# Completing a square for each off-diagonal term: 5 electrons in 5 orbitals of Fe(CH₃)O with its Fe–O bond stretched to 1.80 Å

Fe(CH₃)O, linear at the metal, with its Fe–O bond stretched from 1.61 to 1.80 Å. Its heavy atoms lie along y. We keep 5 electrons in 5 localized ROHF/def2-SVP orbitals of the quartet, and freeze the other 38. Filled in the mean field: 1 = σ(Fe–O). Half filled: 2 = dxy(Fe), 3 = dyz(Fe), 4 = d(Fe). Empty: 5 = σ*(Fe–O). Only the repulsion integrals that round to at least 40 millihartree in size are kept, and the mean field of the others is included in h.

H = Σ h_pq E_pq + ½ Σ (pq|rs) (E_pq E_rs − δ_qr E_ps), where E_pq = a†_p↑ a_q↑ + a†_p↓ a_q↓. It is defined by these rounded integrals, in units of 5 millihartree, with h_pq = h_qp and (pq|rs) = (qp|rs) = (rs|pq). Any others are zero.
h11 = −554, h22 = −706, h33 = −706, h44 = −694, h55 = −516, h15 = −158
(11|11) = 117, (11|22) = 115, (11|33) = 115, (11|44) = 109, (11|55) = 115, (22|22) = 185, (22|33) = 171, (22|44) = 171, (22|55) = 122, (33|33) = 185, (33|44) = 171, (33|55) = 122, (44|44) = 186, (44|55) = 117, (55|55) = 119
(15|15) = 48
(22|15) = 53, (33|15) = 53, (44|15) = 52, (55|15) = 10

Proved bounds are rounded outwards, the gaps between them come from the printed numbers, and a number after “at most” is rounded up. Means, estimates and other approximate numbers below are rounded one at a time, so a list of them can miss its exact total in the last digit, and one that shows as zero may just be small. The bounds and gains that are used to compare choices come from unrounded coefficients, so a proof with rounded ones can differ from them. Choices that are combined are tuned again together, so their gains do not simply add.

The aim is to bound the lowest energy E with four up and one down electron from below, by using the Cauchy–Schwarz inequality to trade every term that moves electrons for terms that only count them.

## A trial state

H is small enough to diagonalize numerically, so we use the ground state and its energy to choose a short trial state, allowing up to nine configurations and 30 determinants in all. For an upper bound, mix these configurations, where |2↑↑↑0⟩ means a†_1↑ a†_1↓ a†_2↑ a†_3↑ a†_4↑ acting on the vacuum, and so on:
φ1 = |2↑↑↑0⟩
φ2 = |0↑↑↑2⟩
φ3 = |↑↑↑↑↓⟩ − |↓↑↑↑↑⟩
The determinant |2↑↑↑0⟩ has the energy −2·554 − 706 − 706 − 694 + 117 + 2·115 + 2·115 + 2·109 + 171 + 171 + 171 = −1906. By the Slater–Condon rules, the lower triangle of ⟨φi|H + 1906|φj⟩ is
φ1: 0
φ2: 48, 122
φ3: 0, −20, 212
Take ψ = 100 φ1 − 35 φ2 − 3 φ3. Then ⟨ψ|H + 1906|ψ⟩ = −188842 and ⟨ψ|ψ⟩ = 11243, so E ≤ −1906 − 188842/11243 ≤ −1922.79.

## The terms to pay for

Write a1 = a_1↑ and b1 = a_1↓, x1 = a1†a1 and y1 = b1†b1 for their occupations, x1′ = 1 − x1, and so on. Let D be the part of H that is diagonal in these occupations. Measured from −1906, D has the values
|2↑↑↑0⟩ 0, |↑↓↑↑↑⟩ 10, |↑↑↓↑↑⟩ 10, |↑↑↑↓↑⟩ 10, |↑2↑0↑⟩ 23, |↑↑20↑⟩ 23, |↑20↑↑⟩ 24, |↑02↑↑⟩ 24, |↑↑02↑⟩ 26, |↑0↑2↑⟩ 26, |↑2↑↑0⟩ 34, |↑↑2↑0⟩ 34, |2↑0↑↑⟩ 39, |20↑↑↑⟩ 39, |↑↑↑20⟩ 41, |2↑↑0↑⟩ 44, |↓↑↑↑↑⟩ 58, |↑↑↑↑↓⟩ 58, |↑↑0↑2⟩ 94, |↑0↑↑2⟩ 94, |↑↑↑02⟩ 98, |02↑↑↑⟩ 101, |0↑2↑↑⟩ 101, |0↑↑2↑⟩ 109, |0↑↑↑2⟩ 122

The amplitude of a single hop can depend on the other occupations. Wherever the hop can act, we can rewrite it by using x + x′ = 1 and the fixed numbers of electrons: the x′ add up to 1 and the y add up to 1. We choose the form whose pieces will be cheapest, which usually means factors that are rarely 1 in ψ:
a5†a1: −158 + 53 x2 + 53 y2 + 53 x3 + 53 y3 + 52 x4 + 52 y4 + 10 y5 becomes 53 y2 + 53 y3 + 52 y4 + 10 y5
b5†b1: −158 + 53 x2 + 53 y2 + 53 x3 + 53 y3 + 52 x4 + 52 y4 + 10 x5 becomes 10 x1′ − 43 x2′ − 43 x3′ − 42 x4′

The rest of H is then Σ t (X + X†), with these terms.

| term | X | t | 2t ⟨X⟩ in ψ |
| --- | --- | --- | --- |
| 1 | a1†b5†b1a5 | 48 | 0.08 |
| 2 | a5†b5†b1a1 | 48 | −29.89 |
| 3 | y2a5†a1 | 53 | 0.00 |
| 4 | y3a5†a1 | 53 | 0.00 |
| 5 | y4a5†a1 | 52 | 0.00 |
| 6 | y5a5†a1 | 10 | −0.19 |
| 7 | x1′b5†b1 | 10 | −0.19 |
| 8 | x2′b5†b1 | −43 | 0.00 |
| 9 | x3′b5†b1 | −43 | 0.00 |
| 10 | x4′b5†b1 | −42 | 0.00 |

## Choosing how to factor each term

If X = ±A†B, and α and β are positive with αβ ≥ t², then
α A†A + β B†B + t (X + X†) = (αA ± tB)†(αA ± tB)/α + (β − t²/α) B†B ≥ 0.
So the term can be traded for −α A†A − β B†B, which is diagonal. In a state where these two have the means p and q, the best ratio is α/β = q/p, and the trade costs 2|t| √(pq). We want the factoring with the smallest pq, among those with at most two fermion operators in each factor. To estimate p and q, use ψ, adding 0.001 to the probability of every determinant, without normalizing again, so that none is free.

Term 1, a1†b5†b1a5:
(b5a1)†(b1a5): ⟨x1y5⟩ ≈ 0.0048 and ⟨x5y1⟩ ≈ 0.0048, which costs about 0.46
−(b1†a1)†(b5†a5): ⟨x1y1′⟩ ≈ 0.0168 and ⟨x5y5′⟩ ≈ 0.0168, which costs about 1.61
(a5†a1)†(b5†b1): ⟨x1x5′⟩ ≈ 0.8952 and ⟨y1y5′⟩ ≈ 0.8952, which costs about 85.94
(b1†b5)†(a1†a5): ⟨y1′y5⟩ ≈ 0.1148 and ⟨x1′x5⟩ ≈ 0.1148, which costs about 11.02
−(a5†b5)†(a1†b1): ⟨x5′y5⟩ ≈ 0.0018 and ⟨x1′y1⟩ ≈ 0.0018, which costs about 0.17
(a5†b1†)†(a1†b5†): ⟨x5′y1′⟩ ≈ 0.0048 and ⟨x1′y5′⟩ ≈ 0.0048, which costs about 0.46
Take −(a5†b5)†(a1†b1).

Term 2, a5†b5†b1a1:
(b5a5)†(b1a1): ⟨x5y5⟩ ≈ 0.113 and ⟨x1y1⟩ ≈ 0.893, which costs about 30.50
−(b1†a5)†(b5†a1): ⟨x5y1′⟩ ≈ 0.125 and ⟨x1y5′⟩ ≈ 0.905, which costs about 32.29
(a1†a5)†(b5†b1): ⟨x1′x5⟩ ≈ 0.11476 and ⟨y1y5′⟩ ≈ 0.89524, which costs about 30.77
(b1†b5)†(a5†a1): ⟨y1′y5⟩ ≈ 0.11476 and ⟨x1x5′⟩ ≈ 0.89524, which costs about 30.77
−(a1†b5)†(a5†b1): ⟨x1′y5⟩ ≈ 0.110 and ⟨x5′y1⟩ ≈ 0.890, which costs about 30.04
(a1†b1†)†(a5†b5†): ⟨x1′y1′⟩ ≈ 0.113 and ⟨x5′y5′⟩ ≈ 0.893, which costs about 30.50
Take −(a1†b5)†(a5†b1).

Term 3, y2a5†a1:
(b2a5)†(b2a1): ⟨x5y2⟩ ≈ 0.004 and ⟨x1y2⟩ ≈ 0.004, which costs about 0.42
−(a1†b2)†(a5†b2): ⟨x1′y2⟩ ≈ 0.001 and ⟨x5′y2⟩ ≈ 0.001, which costs about 0.11
(y2)†(a5†a1): ⟨y2⟩ ≈ 0.005 and ⟨x1x5′⟩ ≈ 0.895, which costs about 7.09
(a1†a5)†(y2): ⟨x1′x5⟩ ≈ 0.115 and ⟨y2⟩ ≈ 0.005, which costs about 2.54
Take −(a1†b2)†(a5†b2).

Term 6, y5a5†a1:
(b5a5)†(b5a1): ⟨x5y5⟩ ≈ 0.1130 and ⟨x1y5⟩ ≈ 0.0048, which costs about 0.47
−(a1†b5)†(a5†b5): ⟨x1′y5⟩ ≈ 0.1100 and ⟨x5′y5⟩ ≈ 0.0018, which costs about 0.28
(y5)†(a5†a1): ⟨y5⟩ ≈ 0.1148 and ⟨x1x5′⟩ ≈ 0.8952, which costs about 6.41
(a1†a5)†(y5): ⟨x1′x5⟩ ≈ 0.115 and ⟨y5⟩ ≈ 0.115, which costs about 2.30
Take −(a1†b5)†(a5†b5).

## Balancing the squares

Factor the other terms by the same rule. The bound will be the lowest value of what is left of D, so no determinant may be lowered too far. Each proof is tuned with a small margin for rounding and a slight preference for small α and β, which can lower its bound a little. With the ratios that suit ψ, |↓↑↑↑↑⟩ would be left at about −68.1. Shifting the ratios numerically, to make the lowest value as high as possible, gives these.

| term | t | X | α A†A | β B†B | slack in ψ |
| --- | --- | --- | --- | --- | --- |
| 1 | 48 | −(a5†b5)†(a1†b1) | 48 x5′y5 | 48 x1′y1 | 0.15 |
| 2 | 48 | −(a1†b5)†(a5†b1) | 131 x1′y5 | 17.59 x5′y1 | 0.03 |
| 3 | 53 | −(a1†b2)†(a5†b2) | 54.6 x1′y2 | 51.45 x5′y2 | 0.00 |
| 4 | 53 | −(a1†b3)†(a5†b3) | 54.6 x1′y3 | 51.45 x5′y3 | 0.00 |
| 5 | 52 | −(a1†b4)†(a5†b4) | 52 x1′y4 | 52 x5′y4 | 0.00 |
| 6 | 10 | −(a1†b5)†(a5†b5) | 3.67 x1′y5 | 27.3 x5′y5 | 0.23 |
| 7 | 10 | (a1†b5)†(a1†b1) | 3.67 x1′y5 | 27.3 x1′y1 | 0.23 |
| 8 | −43 | (a2†b5)†(a2†b1) | 43 x2′y5 | 43 x2′y1 | 0.00 |
| 9 | −43 | (a3†b5)†(a3†b1) | 43 x3′y5 | 43 x3′y1 | 0.00 |
| 10 | −42 | (a4†b5)†(a4†b1) | 42 x4′y5 | 42 x4′y1 | 0.00 |

What is left of D is
|2↑↑↑0⟩ −17.59, |↑↓↑↑↑⟩ 10, |↑↑↓↑↑⟩ 10, |↑↑↑↓↑⟩ 10, |↑2↑0↑⟩ 23, |↑↑20↑⟩ 23, |↑20↑↑⟩ 24, |↑02↑↑⟩ 24, |↑↑02↑⟩ 26, |↑0↑2↑⟩ 26, |↑2↑↑0⟩ −17.45, |↑↑2↑0⟩ −17.45, |2↑0↑↑⟩ −4, |20↑↑↑⟩ −4, |↑↑↑20⟩ −11, |2↑↑0↑⟩ 2, |↓↑↑↑↑⟩ −17.3, |↑↑↑↑↓⟩ −17.3, |↑↑0↑2⟩ 51, |↑0↑↑2⟩ 51, |↑↑↑02⟩ 56, |02↑↑↑⟩ 46.4, |0↑2↑↑⟩ 46.4, |0↑↑2↑⟩ 57, |0↑↑↑2⟩ −16.34
Its lowest value gives E ≥ −1906 − 17.59 = −1923.59. That is at most 0.80 below the upper bound. The slacks in the table account for 0.64, and determinants that are left above the lowest for 0.14. Rounding accounts for the remaining 0.02.

## Looking for better squares

No ratios can do much better with these squares, because they can't rule out a mixture of determinants with about these probabilities, in which the terms lower the energy by as much as the squares allow:
|2↑↑↑0⟩ 0.857, |↓↑↑↑↑⟩ 0.015, |↑↑↑↑↓⟩ 0.015, |0↑↑↑2⟩ 0.113
These are rounded, and any under 0.000001 are left out, so they may not add up to exactly 1.

A new square can help only if it rules that mixture out.
- Another factoring can help only if its pq is smaller for the mixture.
- Putting 1 = a†a + aa† between A† and B, for any spin orbital, gives factors with one more fermion operator, which lower fewer determinants.
- A square of two products lets its term lower the energy, whatever its sign in ψ. If the term doesn't really lower the energy, add a third product that cancels the other two on ψ. Its cross terms change other terms' coefficients.

For each term, we scan all the other factorings, and all the ways to insert 1 just once in its present factoring, to find which cost least for the mixture. We also scan the terms' factors for a third product that cancels well. The candidates are the most promising few of each kind, judged by their costs and by the terms' signs in ψ.

With the best unrounded ratios, the squares so far give about −1923.44. Here are the candidates that the scan picks, with costs from the unrounded probabilities, and each with the rise from that when all the ratios are balanced again (computed, not proved).
1. Factor some of term 1 as (b5a1)†(b1a5). Its cost for the mixture goes from 1.44 to 1.44. Rise: 0.00.
2. Square a5†b5 − a1†b1 − 0.17 a1†b5 for term 1. That term's full cost for the mixture is 1.44, and it contributes 0.08 in ψ. Rise: 0.64.
3. Factor some of term 2 as (b5a5)†(b1a1). Its cost for the mixture goes from 29.88 to 29.88. Rise: 0.00.
We add them in turn, largest rise first, and keep up to four that each gain more than 0.03 plus 6% of the gap to the upper bound, both alone and on top of those already kept. If together they close less than 15% of that gap, we keep none.
Take candidate 2, for a bound of about −1922.80.

We scan again, and try two candidates, but none raises the bound by as much as 0.01 (computed, not proved).

## The improved proof

With |A|² = A†A, subtract
51.4|a5†b5 − a1†b1 − 0.17 a1†b5|², which takes 51.4 x5′y5 + 51.4 x1′y1 + 1.48546 x1′y5 from D
That leaves t = −3.4 for term 1, t = 1.262 for term 6 and t = 1.262 for term 7.

| term | t | X | α A†A | β B†B | slack in ψ |
| --- | --- | --- | --- | --- | --- |
| 1 | −3.4 | −(a5†b5)†(a1†b1) | 3.4 x5′y5 | 3.4 x1′y1 | 0.00 |
| 2 | 48 | −(a1†b5)†(a5†b1) | 136 x1′y5 | 16.95 x5′y1 | 0.01 |
| 3 | 53 | −(a1†b2)†(a5†b2) | 55.3 x1′y2 | 50.8 x5′y2 | 0.00 |
| 4 | 53 | −(a1†b3)†(a5†b3) | 55.3 x1′y3 | 50.8 x5′y3 | 0.00 |
| 5 | 52 | −(a1†b4)†(a5†b4) | 52 x1′y4 | 52 x5′y4 | 0.00 |
| 6 | 1.262 | −(a1†b5)†(a5†b5) | 0.09 x1′y5 | 19 x5′y5 | 0.00 |
| 7 | 1.262 | (a1†b5)†(a1†b1) | 0.09 x1′y5 | 19 x1′y1 | 0.00 |
| 8 | −43 | (a2†b5)†(a2†b1) | 43 x2′y5 | 43 x2′y1 | 0.00 |
| 9 | −43 | (a3†b5)†(a3†b1) | 43 x3′y5 | 43 x3′y1 | 0.00 |
| 10 | −42 | (a4†b5)†(a4†b1) | 42 x4′y5 | 42 x4′y1 | 0.00 |

What is left of D is
|2↑↑↑0⟩ −16.95, |↑↓↑↑↑⟩ 10, |↑↑↓↑↑⟩ 10, |↑↑↑↓↑⟩ 10, |↑2↑0↑⟩ 23, |↑↑20↑⟩ 23, |↑20↑↑⟩ 24, |↑02↑↑⟩ 24, |↑↑02↑⟩ 26, |↑0↑2↑⟩ 26, |↑2↑↑0⟩ −16.8, |↑↑2↑0⟩ −16.8, |2↑0↑↑⟩ −4, |20↑↑↑⟩ −4, |↑↑↑20⟩ −11, |2↑↑0↑⟩ 2, |↓↑↑↑↑⟩ −15.8, |↑↑↑↑↓⟩ −15.8, |↑↑0↑2⟩ 51, |↑0↑↑2⟩ 51, |↑↑↑02⟩ 56, |02↑↑↑⟩ 45.7, |0↑2↑↑⟩ 45.7, |0↑↑2↑⟩ 57, |0↑↑↑2⟩ −15.66546
Its lowest value gives E ≥ −1906 − 16.95 = −1922.95. That is at most 0.16 below the upper bound. The slacks in the table account for 0.01, the squares of three products for 0.00, and determinants that are left above the lowest for 0.14. Rounding accounts for the remaining 0.01.

## Result

So −1922.95 ≤ E ≤ −1922.79 is proved for this Hamiltonian. The window is 0.16 wide (about 0.80 millihartree), against the 16.79 by which the upper bound lies below the lowest determinant. Diagonalizing in floating point gives E ≈ −1922.80, which isn't part of the proof.

# The same method for two empty orbitals and two lone pairs of the cation [CH2+]CS with its C1–C2 bond stretched to 3.40 Å

The cation C₂H₅S⁺ (SMILES [CH2+]CS, with its heavy atoms numbered from the left), with its C1–C2 bond stretched from 1.41 to 3.40 Å. Its heavy atoms lie in the xy plane. We keep 4 electrons in 4 localized RHF/def2-SVP orbitals, and freeze the other 28. Filled in the mean field: 1 = sp(S), 2 = sp(C1). Empty: 3 = p(C2), 4 = pz(C1). Only the repulsion integrals that round to at least 20 millihartree in size are kept, and the mean field of the others is included in h.

H = Σ h_pq E_pq + ½ Σ (pq|rs) (E_pq E_rs − δ_qr E_ps), where E_pq = a†_p↑ a_q↑ + a†_p↓ a_q↓. It is defined by these rounded integrals, in units of 10 millihartree, with h_pq = h_qp and (pq|rs) = (qp|rs) = (rs|pq). Any others are zero.
h11 = −173, h22 = −143, h33 = −112, h44 = −124, h12 = −1, h13 = −3, h23 = −4
(11|11) = 58, (11|22) = 14, (11|33) = 23, (11|44) = 11, (22|22) = 56, (22|33) = 25, (22|44) = 50, (33|33) = 56, (33|44) = 20, (44|44) = 61
(23|23) = 5, (24|24) = 6
(11|13) = 3, (11|23) = −3, (22|23) = 10, (33|13) = −3, (33|23) = −8, (44|23) = 10

The aim is to bound the lowest energy E with two up and two down electrons from below, by using the Cauchy–Schwarz inequality to trade every term that moves electrons for terms that only count them.

## A trial state

H is small enough to diagonalize numerically, so we use the ground state and its energy to choose a short trial state, allowing up to nine configurations and 30 determinants in all. For an upper bound, mix these configurations, where |2↑↓0⟩ means a†_1↑ a†_1↓ a†_2↑ a†_3↓ acting on the vacuum, and so on:
φ1 = |2200⟩
φ2 = |2002⟩
φ3 = |2020⟩
φ4 = |2↑↓0⟩ − |2↓↑0⟩
The determinant |2200⟩ has the energy −2·173 − 2·143 + 58 + 56 + 4·14 = −462. By the Slater–Condon rules, the lower triangle of ⟨φi|H + 462|φj⟩ is
φ1: 0
φ2: 6, 31
φ3: 5, 0, 98
φ4: 0, 0, −36, 46
Take ψ = 100 φ1 − 18 φ2 − 7 φ3 − 5 φ4. Then ⟨ψ|H + 462|ψ⟩ = −15124 and ⟨ψ|ψ⟩ = 10423, so E ≤ −462 − 15124/10423 ≤ −463.45.

## The terms to pay for

The ground state can be taken even or odd under reversing all spins. Then a term and its mirror image have the same mean, so we add their coefficients, and we average over each determinant and its mirror image. Measured from −462, D has the values
|2200⟩ 0, |2↑0↓⟩ 7, |2↑↓0⟩ 18, |20↑↓⟩ 26, |2002⟩ 31, |↑2↓0⟩ 43, |↑↓↑↓⟩ 47, |↑↓↓↑⟩ 48, |↑↑↓↓⟩ 53, |↑20↓⟩ 68, |↑0↓2⟩ 75, |↑↓20⟩ 83, |↑↓02⟩ 89, |↑02↓⟩ 94, |2020⟩ 98, |0220⟩ 154, |02↑↓⟩ 155, |0↑2↓⟩ 162, |0↑↓2⟩ 179, |0022⟩ 187, |0202⟩ 233

The amplitude of a single hop can depend on the other occupations. Wherever the hop can act, we can rewrite it by using x + x′ = 1 and the fixed numbers of electrons: the x add up to 2 and the y add up to 2. We choose the form whose pieces will be cheapest, which usually means factors that are rarely 1 in ψ:
a2†a1: −2 becomes −2 x3′ − 2 x3
a3†a1: −6 + 6 y1 − 6 y3 becomes −6 y1′ − 6 y3
a3†a2: −8 − 6 x1 − 6 y1 + 20 y2 − 16 y3 + 20 x4 + 20 y4 becomes 26 x1′ + 26 y1′ − 36 y3

The rest of H is then Σ t (X + X†), with these terms.

| term | X | t | 2t ⟨X⟩ in ψ |
| --- | --- | --- | --- |
| 1 | a2†b3†b2a3 | 5 | 0.02 |
| 2 | a2†b4†b2a4 | 6 | 0.00 |
| 3 | a3†b3†b2a2 | 5 | −0.67 |
| 4 | a4†b4†b2a2 | 6 | −2.07 |
| 5 | x3a2†a1 | −2 | 0.00 |
| 6 | x3′a2†a1 | −2 | 0.00 |
| 7 | y1′a3†a1 | −6 | 0.00 |
| 8 | y3a3†a1 | −6 | 0.00 |
| 9 | x1′a3†a2 | 26 | 0.00 |
| 10 | y1′a3†a2 | 26 | 0.00 |
| 11 | y3a3†a2 | −36 | −0.24 |

## Choosing how to factor each term

Term 2, a2†b4†b2a4:
(b4a2)†(b2a4): ⟨x2y4⟩ ≈ 0.009 and ⟨x4y2⟩ ≈ 0.009, which costs about 0.11
−(b2†a2)†(b4†a4): ⟨x2y2′⟩ ≈ 0.011 and ⟨x4y4′⟩ ≈ 0.009, which costs about 0.12
(a4†a2)†(b4†b2): ⟨x2x4′⟩ ≈ 0.974 and ⟨y2y4′⟩ ≈ 0.974, which costs about 11.69
(b2†b4)†(a2†a4): ⟨y2′y4⟩ ≈ 0.043 and ⟨x2′x4⟩ ≈ 0.043, which costs about 0.52
−(a4†b4)†(a2†b2): ⟨x4′y4⟩ ≈ 0.009 and ⟨x2′y2⟩ ≈ 0.011, which costs about 0.12
(a4†b2†)†(a2†b4†): ⟨x4′y2′⟩ ≈ 0.016 and ⟨x2′y4′⟩ ≈ 0.016, which costs about 0.19
Take (b4a2)†(b2a4).

Term 4, a4†b4†b2a2:
(b4a4)†(b2a2): ⟨x4y4⟩ ≈ 0.040 and ⟨x2y2⟩ ≈ 0.968, which costs about 2.36
−(b2†a4)†(b4†a2): ⟨x4y2′⟩ ≈ 0.0401 and ⟨x2y4′⟩ ≈ 0.9708, which costs about 2.37
(a2†a4)†(b4†b2): ⟨x2′x4⟩ ≈ 0.043 and ⟨y2y4′⟩ ≈ 0.974, which costs about 2.46
(b2†b4)†(a4†a2): ⟨y2′y4⟩ ≈ 0.043 and ⟨x2x4′⟩ ≈ 0.974, which costs about 2.46
−(a2†b4)†(a4†b2): ⟨x2′y4⟩ ≈ 0.0401 and ⟨x4′y2⟩ ≈ 0.9708, which costs about 2.37
(a2†b2†)†(a4†b4†): ⟨x2′y2′⟩ ≈ 0.0448 and ⟨x4′y4′⟩ ≈ 0.9779, which costs about 2.51
Take (b4a4)†(b2a2).

Term 10, y1′a3†a2:
(b1†a3)†(b1†a2): ⟨x3y1′⟩ ≈ 0.009 and ⟨x2y1′⟩ ≈ 0.009, which costs about 0.47
−(a2†b1†)†(a3†b1†): ⟨x2′y1′⟩ ≈ 0.009 and ⟨x3′y1′⟩ ≈ 0.009, which costs about 0.47
(y1′)†(a3†a2): ⟨y1′⟩ ≈ 0.0180 and ⟨x2x3′⟩ ≈ 0.9738, which costs about 6.88
(a2†a3)†(y1′): ⟨x2′x3⟩ ≈ 0.019 and ⟨y1′⟩ ≈ 0.018, which costs about 0.96
Take (b1†a3)†(b1†a2).

Term 11, y3a3†a2:
(b3a3)†(b3a2): ⟨x3y3⟩ ≈ 0.0137 and ⟨x2y3⟩ ≈ 0.0114, which costs about 0.90
−(a2†b3)†(a3†b3): ⟨x2′y3⟩ ≈ 0.0137 and ⟨x3′y3⟩ ≈ 0.0114, which costs about 0.90
(y3)†(a3†a2): ⟨y3⟩ ≈ 0.0251 and ⟨x2x3′⟩ ≈ 0.9738, which costs about 11.26
(a2†a3)†(y3): ⟨x2′x3⟩ ≈ 0.0191 and ⟨y3⟩ ≈ 0.0251, which costs about 1.58
Take (b3a3)†(b3a2).

## Balancing the squares

Factor the other terms by the same rule. With the ratios that suit ψ, |↑↓20⟩ would be left at about −41.1. Shifting the ratios numerically, to make the lowest value as high as possible, gives these.

| term | t | X | α A†A | β B†B | slack in ψ |
| --- | --- | --- | --- | --- | --- |
| 1 | 5 | (b3a2)†(b2a3) | 5 x2y3 | 5 x3y2 | 0.05 |
| 2 | 6 | (b4a2)†(b2a4) | 6 x2y4 | 6 x4y2 | 0.00 |
| 3 | 5 | (b3a3)†(b2a2) | 3.61 x3y3 | 6.94 x2y2 | 6.00 |
| 4 | 6 | (b4a4)†(b2a2) | 29.3 x4y4 | 1.23 x2y2 | 0.02 |
| 5 | −2 | (a3a2)†(a3a1) | 2 x2x3 | 2 x1x3 | 0.01 |
| 6 | −2 | −(a1†a3†)†(a2†a3†) | 0.42 x1′x3′ | 9.7 x2′x3′ | 0.30 |
| 7 | −6 | (b1†a3)†(b1†a1) | 5.76 x3y1′ | 6.25 x1y1′ | 0.00 |
| 8 | −6 | −(a1†b3)†(a3†b3) | 5.14 x1′y3 | 7.01 x3′y3 | 0.02 |
| 9 | 26 | −(a1†a2†)†(a1†a3†) | 28.7 x1′x2′ | 23.56 x1′x3′ | 0.00 |
| 10 | 26 | (b1†a3)†(b1†a2) | 22.39 x3y1′ | 30.2 x2y1′ | 0.00 |
| 11 | −36 | (b3a3)†(b3a2) | 46.7 x3y3 | 27.76 x2y3 | 0.04 |

What is left of D is
|2200⟩ −8.17, |2↑0↓⟩ −3.85, |2↑↓0⟩ −5.385, |20↑↓⟩ 16.645, |2002⟩ −8, |↑2↓0⟩ −6.78, |↑↓↑↓⟩ −8.145, |↑↓↓↑⟩ 29.52, |↑↑↓↓⟩ −7.96, |↑20↓⟩ 23.615, |↑0↓2⟩ 19.87, |↑↓20⟩ −7.96, |↑↓02⟩ 33.735, |↑02↓⟩ 8.57, |2020⟩ 45.69, |0220⟩ −7.73, |02↑↓⟩ 58.61, |0↑2↓⟩ 23.07, |0↑↓2⟩ 63.23, |0022⟩ 45.4, |0202⟩ 129.35
Its lowest value gives E ≥ −462 − 8.17 = −470.17. That is at most 6.72 below the upper bound. The slacks in the table account for 6.44, and determinants that are left above the lowest for 0.27. Rounding accounts for the remaining 0.01.

## Looking for better squares

No ratios can do much better with these squares, because they can't rule out a mixture of determinants with about these probabilities, each including its mirror image, in which the terms lower the energy by as much as the squares allow:
|2200⟩ 0.023, |2002⟩ 0.0076, |↑↓↑↓⟩ 0.347, |↑↑↓↓⟩ 0.287, |↑↓20⟩ 0.174, |0220⟩ 0.161
These are rounded, and any under 0.000001 are left out, so they may not add up to exactly 1.

With the best unrounded ratios, the squares so far give about −469.97. Here are the candidates that the scan picks, with costs from the unrounded probabilities, and each with the rise from that when all the ratios are balanced again (computed, not proved).
1. Square b3a2 + b2a3 − 1.4 b3a3 for term 1. That term's full cost for the mixture is 5.65, and it contributes 0.02 in ψ. Rise: 5.04.
2. Insert y2 + y2′ in term 9, for −(a1†a2†b2)†(a1†a3†b2) − (a1†a2†b2†)†(a1†a3†b2†). Its cost for the mixture goes from 8.21 to 0.00. Rise: 1.68.
3. Factor some of term 10 as −(a2†b1†)†(a3†b1†). Its cost for the mixture goes from 18.63 to 10.06. Rise: 0.36.
4. Insert x3 + x3′ in term 10, for −(x3b1†)†(a3†b1†a2). Its cost for the mixture goes from 18.63 to 12.79. Rise: 0.36.
5. Factor some of term 11 as −(a2†b3)†(a3†b3). Its cost for the mixture goes from 31.33 to 11.96. Rise: 3.44.
6. Insert x2 + x2′ in term 11, for −(a2†b3a3)†(x2b3). Its cost for the mixture goes from 31.33 to 15.97. Rise: 3.44.
7. Square b3a3 − b3a2 − 0.4 b2a3 for term 11. That term's full cost for the mixture is 31.33, and it contributes −0.24 in ψ. Rise: 4.93.
Take candidates 1 and 5, for a bound of about −464.15. The other large rises overlap with these.

What can't be ruled out now is a mixture of determinants with about these probabilities, each including its mirror image, in which the terms lower the energy by as much as the squares allow:
|2200⟩ 0.818, |2002⟩ 0.031, |↑2↓0⟩ 0.0027, |↑↓↑↓⟩ 0.070, |↑↑↓↓⟩ 0.047, |↑02↓⟩ 0.032
These are rounded, and any under 0.000001 are left out, so they may not add up to exactly 1.

With the best unrounded ratios, the squares so far give about −464.15. Here are the candidates that the scan picks, with costs from the unrounded probabilities, and each with the rise from that when all the ratios are balanced again (computed, not proved).
1. Factor some of term 7 as −(a1†b1†)†(a3†b1†). Its cost for the mixture goes from 0.74 to 0.00. Rise: 0.40.
2. Insert x1 + x1′ in term 7, for −(a1†b1†a3)†(x1b1†). Its cost for the mixture goes from 0.74 to 0.00. Rise: 0.37.
3. Factor some of term 8 as (b3a3)†(b3a1). Its cost for the mixture goes from 0.66 to 0.43. Rise: 0.12.
4. Insert y2 + y2′ in term 9, for −(a1†a2†b2)†(a1†a3†b2) − (a1†a2†b2†)†(a1†a3†b2†). Its cost for the mixture goes from 1.93 to 1.23. Rise: 0.17.
5. Insert y3 + y3′ in term 10, for (b1†b3a3)†(b1†b3a2) + (b1†b3†a3)†(b1†b3†a2). Its cost for the mixture goes from 1.84 to 1.03. Rise: 0.26.
6. Square b3a3 − b3a2 − 0.4 b2a3 for term 11. That term's full cost for the mixture is 3.14, and it contributes −0.24 in ψ. Rise: 0.00.
Take candidate 1, for a bound of about −463.75.

We allow only two rounds, so we stop here.

## The improved proof

With |A|² = A†A, subtract
5|b3a2 + b2a3 − 1.4 b3a3|², which takes 5 x2y3 + 5 x3y2 + 9.8 x3y3 from D
That leaves t = 0 for term 1 and t = −22 for term 11.

| term | t | X | α A†A | β B†B | slack in ψ |
| --- | --- | --- | --- | --- | --- |
| 2 | 6 | (b4a2)†(b2a4) | 6 x2y4 | 6 x4y2 | 0.00 |
| 3 | 5 | (b3a3)†(b2a2) | 39 x3y3 | 0.65 x2y2 | 0.14 |
| 4 | 6 | (b4a4)†(b2a2) | 31.6 x4y4 | 1.14 x2y2 | 0.00 |
| 5 | −2 | (a3a2)†(a3a1) | 9.2 x2x3 | 0.44 x1x3 | 0.00 |
| 6 | −2 | −(a1†a3†)†(a2†a3†) | 3.86 x1′x3′ | 1.04 x2′x3′ | 0.03 |
| 7 | −6 | −(a1†b1†)†(a3†b1†) | 22.8 x1′y1′ | 1.58 x3′y1′ | 0.00 |
| 8 | −6 | −(a1†b3)†(a3†b3) | 5.95 x1′y3 | 6.06 x3′y3 | 0.01 |
| 9 | 26 | −(a1†a2†)†(a1†a3†) | 20.8 x1′x2′ | 32.5 x1′x3′ | 0.00 |
| 10 | 26 | (b1†a3)†(b1†a2) | 17.75 x3y1′ | 38.1 x2y1′ | 0.00 |
| 11 | −22 | −(a2†b3)†(a3†b3) | 23.4 x2′y3 | 20.69 x3′y3 | 0.01 |

What is left of D is
|2200⟩ −1.79, |2↑0↓⟩ 0.48, |2↑↓0⟩ −0.595, |20↑↓⟩ 0.185, |2002⟩ −1.64, |↑2↓0⟩ −1.605, |↑↓↑↓⟩ −1.625, |↑↓↓↑⟩ 11.015, |↑↑↓↓⟩ −1.615, |↑20↓⟩ 22.19, |↑0↓2⟩ 6.615, |↑↓20⟩ 0.83, |↑↓02⟩ 31.91, |↑02↓⟩ −0.67, |2020⟩ 25.36, |0220⟩ −0.39, |02↑↓⟩ 32.515, |0↑2↓⟩ 9.95, |0↑↓2⟩ 39.955, |0022⟩ 15.9, |0202⟩ 88.77
Its lowest value gives E ≥ −462 − 1.79 = −463.79. That is at most 0.34 below the upper bound. The slacks in the table account for 0.19, the squares of three products for 0.00, and determinants that are left above the lowest for 0.14. Rounding accounts for the remaining 0.01.

## Result

So −463.79 ≤ E ≤ −463.45 is proved for this Hamiltonian. The window is 0.34 wide (about 3.4 millihartree), against the 1.45 by which the upper bound lies below the lowest determinant. Diagonalizing in floating point gives E ≈ −463.45, which isn't part of the proof.